Spectral gap of a quantum graph with seven vertices and twelve wires

The wires are BF, CF of length 1; AC, AG, CD, DE of length 2; AB, BC, BE, CG, DG, EF of length 4. The Hamiltonian is −d²/dx², with ψ continuous and outgoing slopes that add up to zero at each vertex, so λ₁ = 0. Bound the gap λ₂. How far does it fall when a wire is cut at its midpoint?

Bounds are rounded outwards (lower ones down, upper ones up). Percentages and ratios come from the printed bounds.

No single cut disconnects the graph, so rearrangement compares it with a ring of the same length 34: λ₂ ≥ π²/289 ≥ 0.0341.

From above, take ψ linear on each wire, with A = 7, B = −5, C = 1, D = −1, E = −10, F = −4, G = 12.

wire | ℓ | ∫ψ′² | ∫ψ | ∫ψ²
AB | 4 | 36 | 4 | 52
AC | 2 | 18 | 8 | 38
AG | 2 | 25/2 | 19 | 554/3
BC | 4 | 9 | −8 | 28
BE | 4 | 25/4 | −30 | 700/3
BF | 1 | 1 | −9/2 | 61/3
CD | 2 | 2 | 0 | 2/3
CF | 1 | 25 | −3/2 | 13/3
CG | 4 | 121/4 | 26 | 628/3
DE | 2 | 81/2 | −11 | 74
DG | 4 | 169/4 | 22 | 532/3
EF | 4 | 9 | −28 | 208
all | 34 | 927/4 | −4 | 1230

With its mean removed, λ₂ ≤ (927/4)/(1230 − (−4)²/34) = 15759/83608 ≤ 0.1885.

On all such functions, ∫ψ′² − 0.18∫ψ² has the diagonal (0.77, 0.97, 1.72, 0.77, 0.4, 1.89, 0.4) and the off-diagonals −1.03 for ℓ = 1, −0.56 for ℓ = 2 and −0.37 for ℓ = 4. Of its pivots 0.770, 0.792, 0.797, 0.377, −1.46, 3.88, 0.071, one is negative, so these functions' gap exceeds 0.18. The rest of a general ψ vanishes at the vertices, adds its energy without a cross term, and costs at least π²/16. By Cauchy–Schwarz, 1/λ₂ ≤ 1/0.18 + 16/π², so λ₂ ≥ 0.1393. Dividing the wires into equal elements, the same two arguments give:

length | nodes | lower | upper | width/upper | time
1 | 29 | 0.1576 | 0.1603 | 1.7% | 2 ms
1/2 | 63 | 0.15802 | 0.15867 | 0.41% | 3 ms
1/4 | 131 | 0.15811 | 0.15828 | 0.11% | 10 ms
1/8 | 267 | 0.158135 | 0.158176 | 0.026% | 50 ms

On a wire of length ℓ, a solution of energy k² is fixed by its end values, which allows an exact count. The number of levels below k² is Σ⌊kℓ/π⌋ plus the number of negative Gaussian pivots of the vertex matrix with diagonal Σ cot kℓ and off-diagonals −1/sin kℓ.

Here every kℓ is below π, so only the pivots count.

k | pivots, A to G | count
0.39767 | 1.94, 1.81, 1.65, 0.751, −6.67, 9.52, 4.9×10⁻⁵ | 1
0.39768 | 1.94, 1.81, 1.65, 0.751, −6.67, 9.52, −0.00020 | 2

The count alone gives 0.1581414 ≤ λ₂ ≤ 0.1581494, and its lower bound is 4.6 times the first one.

A cut only removes a constraint, so it cannot raise λ₂. The same count is repeated for each wire.

cut | trial ψ at its vertices | new λ₂ ≥ | new λ₂ ≤ | change of midpoint
DG | −1, 12 | 0.10233 | 0.10234 | −35%
AB | 7, −5 | 0.11060 | 0.11061 | −30%
CG | 1, 12 | 0.11766 | 0.11767 | −26%
DE | −1, −10 | 0.086227 | 0.086229 | −45%
AC | 7, 1 | 0.12635 | 0.12636 | −20%
BC | −5, 1 | 0.14242 | 0.14243 | −9.9%
EF | −10, −4 | 0.12915 | 0.12916 | −18%
AG | 7, 12 | 0.10800 | 0.10801 | −32%
BE | −5, −10 | 0.12137 | 0.12138 | −23%
CF | 1, −4 | 0.10702 | 0.10703 | −32%
CD | 1, −1 | 0.12334 | 0.12335 | −22%
BF | −5, −4 | 0.14924 | 0.14925 | −5.6%

Among these, the largest fall is 45%, for DE.